Relaxation rate of a kinetically constrained three-state chain

In equilibrium the sites of an infinite chain independently hold 0, 1 or 2, with probabilities 1/4, 1/2 and 1/4. Site i is redrawn at rate 1 in the surroundings 0·0, 0·1, 0·2, 1·1, 2·0, 2·1, 2·2 (the dot is site i), and is frozen otherwise. Bound the generator's gap Δ.

All bounds are rounded outwards (lower ones down, upper ones up). The percentage width comes from the printed bounds, as does the percentage after “at least”, which is rounded down.

Minus the generator is H = Σhᵢ, where hᵢ = g(1 − average over site i), and the rate g depends on the context, which is written with a dot for that site. A site with 1 on its right is always mobile, so that string can spread to free any site, and only constants are invariant.

On 2 free sites (in parentheses) between fixed ones, the slowest blocks of H are
0(00,01,02,10,11,12,20,21,22)0 (and 3 more with this spectrum): [[6,−2,−1,−2,0,0,−1,0,0], [−1,5,−1,0,−2,0,0,−1,0], [−1,−2,6,0,0,−2,0,0,−1], [−1,0,0,2,0,0,−1,0,0], [0,−1,0,0,2,0,0,−1,0], [0,0,−1,0,0,2,0,0,−1], [−1,0,0,−2,0,0,6,−2,−1], [0,−1,0,0,−2,0,−1,5,−1], [0,0,−1,0,0,−2,−1,−2,6]]/4, characteristic polynomial x(x − 1)²(x − 2)²(2x² − 4x + 1)², eigenvalues 0, (2 − √2)/2 (×2), 1 (×2), (2 + √2)/2 (×2), 2 (×2)
1(00,01,02,11,20,21,22)0 (and 1 more with this spectrum): [[3,−2,−1,0,0,0,0], [−1,5,−1,−2,0,−1,0], [−1,−2,3,0,0,0,0], [0,−1,0,2,0,−1,0], [0,0,0,0,3,−2,−1], [0,−1,0,−2,−1,5,−1], [0,0,0,0,−1,−2,3]]/4, characteristic polynomial x(2x − 1)(x − 1)²(2x − 3)(2x² − 4x + 1), eigenvalues 0, (2 − √2)/2, 1/2, 1 (×2), 3/2, …

A short certificate, checked exactly, is M = 0.27{h₁,h₂} + 0.45{h₂,h₃} + 0.28{h₃,h₄} + 0.5{h₁,h₃} + 0.5{h₂,h₄} + {h₁,h₄} + ΣᵢΣ_P aᵢ(P) Pᵢ ≥ 0, where h = ΣP, with one projector P for each context:
context | a₁, a₂, a₃, a₄ | 1 − Σa
0·0, 2·2 | 0.02, 0.25, 0.45, 0.14 | 0.14
0·1, 2·1 | 0.05, 0.4, 0.38, 0.03 | 0.14
0·2, 2·0 | 0, 0.25, 0.45, 0.16 | 0.14
1·1 | 0.14, 0.45, 0.25, 0.02 | 0.14
The anticommutators have total weight 1 at each distance up to 3, as in H², and farther terms commute and have products ≥ 0. So the translates of M add up to at most H² − 0.14H, and Δ ≥ 0.14.

Upper bounds. A test function Σₓe^(ikx)uₓ gives Δ ≤ f/S, its Dirichlet form over its variance, per site. Below, [w] is 1 where the string w occurs and 0 elsewhere. For u = [10] at k = π, f sums probability × rate × |change|² over one direction of each move that contributes: 0(1→0)0 1/32 × 1/4 × 1; 0(2→1)0 1/64 × 1/2 × 1; 1(1→0)1 1/8 × 1/4 × 1; 1(2→0)1 1/16 × 1/4 × 1; 2(1→0)0 1/32 × 1/4 × 1; 2(2→1)0 1/64 × 1/2 × 1. S is the Fourier sum of the covariances at all distances. The best few distinct bounds from each length of string, with k the best multiple of π/2 or π/3 for each u:
u | mean | covariance at distance 0, 1, … | k | S | f | Δ ≤
[0] | 1/4 | 3/16 | 0 | 3/16 | 9/64 | 3/4
[10] | 1/8 | 7/64, −1/64 | π | 9/64 | 5/64 | 5/9
[11] | 1/4 | 3/16, 1/16 | 0 | 5/16 | 5/16 | 1
[100] | 1/32 | 31/1024, −1/1024, −1/1024 | π | 31/1024 | 15/512 | 30/31
[110] | 1/16 | 15/256, −1/256, −1/256 | π | 15/256 | 3/64 | 4/5
Optimizing u on 1, 2, 3, 4, 5 sites (2, 6, 18, 54, 162 parameters, 0.2 s) gives Δ ≤ 3/4, 0.360, 0.231, 0.2201, 0.2198 at k = 0, π, π, π, π.

Lower bounds. Let εₘ be the least nonzero level of m consecutive terms with the worst fixed boundary. Terms more than 1 apart commute, so their products are ≥ 0, and ‖h‖ ≤ 1. Squaring the block and adding its translates, as Knabe did, then gives Δ ≥ (mεₘ − 1)/(m − 1), which no length below makes positive. More flexibly, a semidefinite program makes Σᵢⱼhᵢhⱼ/(m − |i − j|) − γΣhᵢ/m + Y⊗1 − 1⊗Y ≥ 0 on the block, where Y acts on the excited states of m − 1 terms, within each class of strings that they connect. Over all translates Y cancels and only distant products are missing, so H² ≥ γH and Δ ≥ γ.
m | largest matrix | εₘ ≥ | that boundary | unknowns in Y | γ | seconds
2 | 9 | 0.2928 | 0…0 | 21 | fails (≈ −0.37) | 0.02
3 | 27 | 0.0761 | 1…0 | 294 | 0.0370 | 0.1
4 | 81 | 0.1084 | 1…0 | 3159 | 0.2144 | 7
5 | 243 | 0.1239 | 1…0 | – | not run | 0.2

What mattered at m = 3. Each version of that inequality is limited by a worst block state (uncertified), whose products at distance 0, 1, … add up to about the best γ, in units of its energy. With Y = 0 it has 25, 50, 25% of its energy on successive terms (averaged over degenerate states), whereas Y forces equal shares.
version | % of its energy in the leading contexts | products by distance | γ
Y = 0 | 1·1: 37, 0·1: 13, 2·1: 13, 0·0: 9, the rest: 28 | 1.000, −1.386, ≈0 | none
no products beyond distance 1 | 1·1: 44, 0·0: 11, 0·2: 11, 2·0: 11, the rest: 23 | 1.000, −1.171 | none
full | 1·1: 38, 0·1: 12, 2·1: 12, 0·0: 10, the rest: 28 | 1.0000, −1.0435, 0.0805 | 0.0370

So 0.2144 ≤ Δ ≤ 0.2198, a width of 2.5% of the upper bound. The level ε₅ ≤ 0.1240, with 10, 25, 30, 25, 10% of its energy on successive terms (averaged over its degenerate states), lies at least 42% below Δ: the ends put it inside the bulk gap.